Lower bounds from smaller clusters, for charges (−2, −2, +3, −2, +3) of masses (5, 5, 2, 1.5, 1)

Five point charges move in continuous three-dimensional space, with H = Σ pᵢ²/2mᵢ + Σᵢ<ⱼ qᵢqⱼ/rᵢⱼ and ħ = 1. Particles 1 to 5 have charges −2, −2, +3, −2, +3 and masses 5, 5, 2, 1.5, 1. E is the bottom of the spectrum, at zero total momentum, with identical particles symmetric in space. Labels such as 13 name groups of particles. Bound E by splitting H.

Bounds are rounded outwards (lower ones down, upper ones up), with each ν in the sums over pairs rounded down. Gaps, and percentages of them, come from the printed numbers.

If H is split into pieces, E is at least the sum of their ground energies. An attraction −g/r with kinetic energy νk²/2, where the momentum k is conjugate to the separation, has the ground energy −g²/(2ν). An isolated pair has ν = 1/mᵢ + 1/mⱼ:
attracting pairs | g | ν | energy alone
13, 23 | 6 | 0.7 | −180/7
15, 25 | 6 | 1.2 | −15
34 | 6 | 7/6 | −108/7
45 | 6 | 5/3 | −10.8

Drop the repulsions (12, 14, 24, 35) and divide each particle's kinetic energy equally among its attractions. Rounded down, the pairs get ν₁₃ = ν₂₃ = 4/15; ν₁₅ = ν₂₅ = 13/30; ν₃₄ = 0.5; ν₄₅ = 2/3, so E ≥ −½[2 × 36/(4/15) + 2 × 36/(13/30) + 36/0.5 + 36/(2/3)] ≥ −281.08. Better, particle 1 gives 0.89 to 13 and 0.11 to 15; 2 gives 0.89 to 23 and 0.11 to 25; 3 gives 0.5 to 13 and 0.5 to 23; 4 gives 0.64 to 34 and 0.36 to 45; 5 gives 0.41 to 15, 0.4 to 25 and 0.19 to 45. Then ν₁₃ = ν₂₃ = 0.428; ν₁₅ = 0.432; ν₂₅ = 0.422; ν₃₄ = 0.4266; ν₄₅ = 0.43, and E ≥ −½[2 × 36/0.428 + 36/0.432 + 36/0.422 + 36/0.4266 + 36/0.43] ≥ −252.49.

At zero total momentum p₁ can be eliminated, and any combination Σcₙpₙ with cⱼ − cᵢ = 1 (and c₁ = 0) is conjugate to the separation of i and j. A semidefinite program picks
k₁₃ = 0.522p₂ + p₃ + 0.515p₄ + 0.362p₅, ν₁₃ = 0.502
k₁₅ = 0.311p₂ + 0.215p₃ + 0.347p₄ + p₅, ν₁₅ = 0.65
k₂₃ = −0.522p₂ + 0.478p₃ − 0.007p₄ − 0.16p₅, ν₂₃ = 0.502
k₂₅ = −0.311p₂ − 0.096p₃ + 0.036p₄ + 0.689p₅, ν₂₅ = 0.65
k₃₄ = −0.246p₃ + 0.754p₄ + 0.112p₅, ν₃₄ = 0.705
k₄₅ = −0.061p₃ − 0.564p₄ + 0.436p₅, ν₄₅ = 0.796
To three decimals, Σνk² is 0.399p₂² + 0.698p₃² + 0.866p₄² + 1.197p₅² + 0.399p₂·p₃ + 0.399p₂·p₄ + 0.399p₂·p₅ + 0.399p₃·p₄ + 0.399p₃·p₅ + 0.399p₄·p₅, and twice the kinetic energy is 0.4p₂² + 0.7p₃² + 0.867p₄² + 1.2p₅² + 0.4p₂·p₃ + 0.4p₂·p₄ + 0.4p₂·p₅ + 0.4p₃·p₄ + 0.4p₃·p₅ + 0.4p₄·p₅. Unrounded, the latter minus the former is positive semidefinite. So E ≥ −½[2 × 36/0.502 + 2 × 36/0.65 + 36/0.705 + 36/0.796] ≥ −175.25.

A triple can also keep part of a repulsion. Each takes a positive part of the kinetic form, which fixes its three ν (rounded here, with their shares of the isolated values; the rest of each is spent in triples that lack that pair). Its energy is at least inf (hφ)/φ for its Hamiltonian h and any φ > 0 (Barta). Here log φ is a polynomial of 255 terms in compactified distances, and Bernstein expansions verify the infimum. With optimized shares:
135 (and likewise 235): potential −2.4/r₁₃ − 3/r₁₅ + 3.15/r₃₅, with ν₁₃ = 0.2462 (35%), ν₁₅ = 0.3839 (32%), ν₃₅ = 0.0655 (4.4%). Its pair 15 alone would have −11.72, and the triple is above −11.845.
123: potential −2.28/r₁₃ − 2.28/r₂₃ + 2.72/r₁₂, with ν₁₃ = 0.2450 (35%), ν₂₃ = 0.2450 (35%), ν₁₂ = 0.0077 (1.9%). Its pair 13 alone would have −10.61, and the triple is above −10.670.
134 (and likewise 234): potential −1.32/r₁₃ − 1.92/r₃₄ + 1.96/r₁₄, with ν₁₃ = 0.1425 (20%), ν₃₄ = 0.2977 (26%), ν₁₄ = 0.0409 (4.7%). Its pair 34 alone would have −6.191, and the triple is above −6.249.
345: potential −2.16/r₃₄ − 2.34/r₄₅ + 2.7/r₃₅, with ν₃₄ = 0.4319 (37%), ν₄₅ = 0.5118 (31%), ν₃₅ = 0.0075 (0.50%). Its pair 34 alone would have −5.401, and the triple is above −5.469.
125: potential −1.44/r₁₅ − 1.44/r₂₅ + 1.28/r₁₂, with ν₁₅ = 0.2754 (23%), ν₂₅ = 0.2754 (23%), ν₁₂ = 0.0029 (0.73%). Its pair 15 alone would have −3.765, and the triple is above −4.859.
145 (and likewise 245): potential −1.56/r₁₅ − 1.83/r₄₅ + 2.04/r₁₄, with ν₁₅ = 0.2632 (22%), ν₄₅ = 0.3607 (22%), ν₁₄ = 0.0148 (1.7%). Its pair 45 alone would have −4.642, and the triple is above −4.678.
So E ≥ −2 × 11.845 − 10.670 − 2 × 6.249 − 5.469 − 4.859 − 2 × 4.678 ≥ −66.55.

From above, 300 correlated Gaussians give E ≤ −49.50, in ball arithmetic. Relative to that energy:
pieces | E ≥ | gap | seconds
pairs, equal shares | −281.08 | 468% | –
pairs, tuned shares | −252.49 | 410% | –
pairs, mixed momenta | −175.25 | 254% | 0.05
triples | −66.55 | 34% | 110
Thus −66.55 ≤ E ≤ −49.50, from the row for triples. Triples close 86% of the gap that pairs leave.

The rest is uncertified. The triples' own trial energies add up to −65.99, so up to about 3.3% of their gap comes from bounding them, and the rest from the splitting. With the repulsions dropped, the best triples would give about −169. In the Gaussian state the repulsion is 16.4 (12), 21.0 (14, 24) and 25.8 (35), or 50% of the pairs' gap of 125.75. Each triple's mean in that state exceeds its bound. The last column is the loss, relative to |E|, of the best splitting without that triple and its copies.
triple | mean | excess, over all copies | loss without it
135 (×2) | −9.837 | 4.016 | 42%
123 | −9.117 | 1.553 | 22%
134 (×2) | −4.734 | 3.030 | 18%
345 | −2.813 | 2.656 | 11%
125 | −2.452 | 2.407 | 7.0%
145 (×2) | −2.990 | 3.376 | 18%

The relaxations' optimal ⟨1/r⟩, beside the Gaussian state's:
pairs | coupling | pairs' optimum | triples' optimum | Gaussians
12 | +4 | dropped | 2.8 | 4.09
13, 23 | −6 | 12.0 | 6.3 | 6.61
14, 24 | +4 | dropped | 1.7 | 2.62
15, 25 | −6 | 9.23 | 4.6 | 3.76
34 | −6 | 8.51 | 3.8 | 3.04
35 | +9 | dropped | 1.7 | 2.87
45 | −6 | 7.54 | 3.1 | 3.23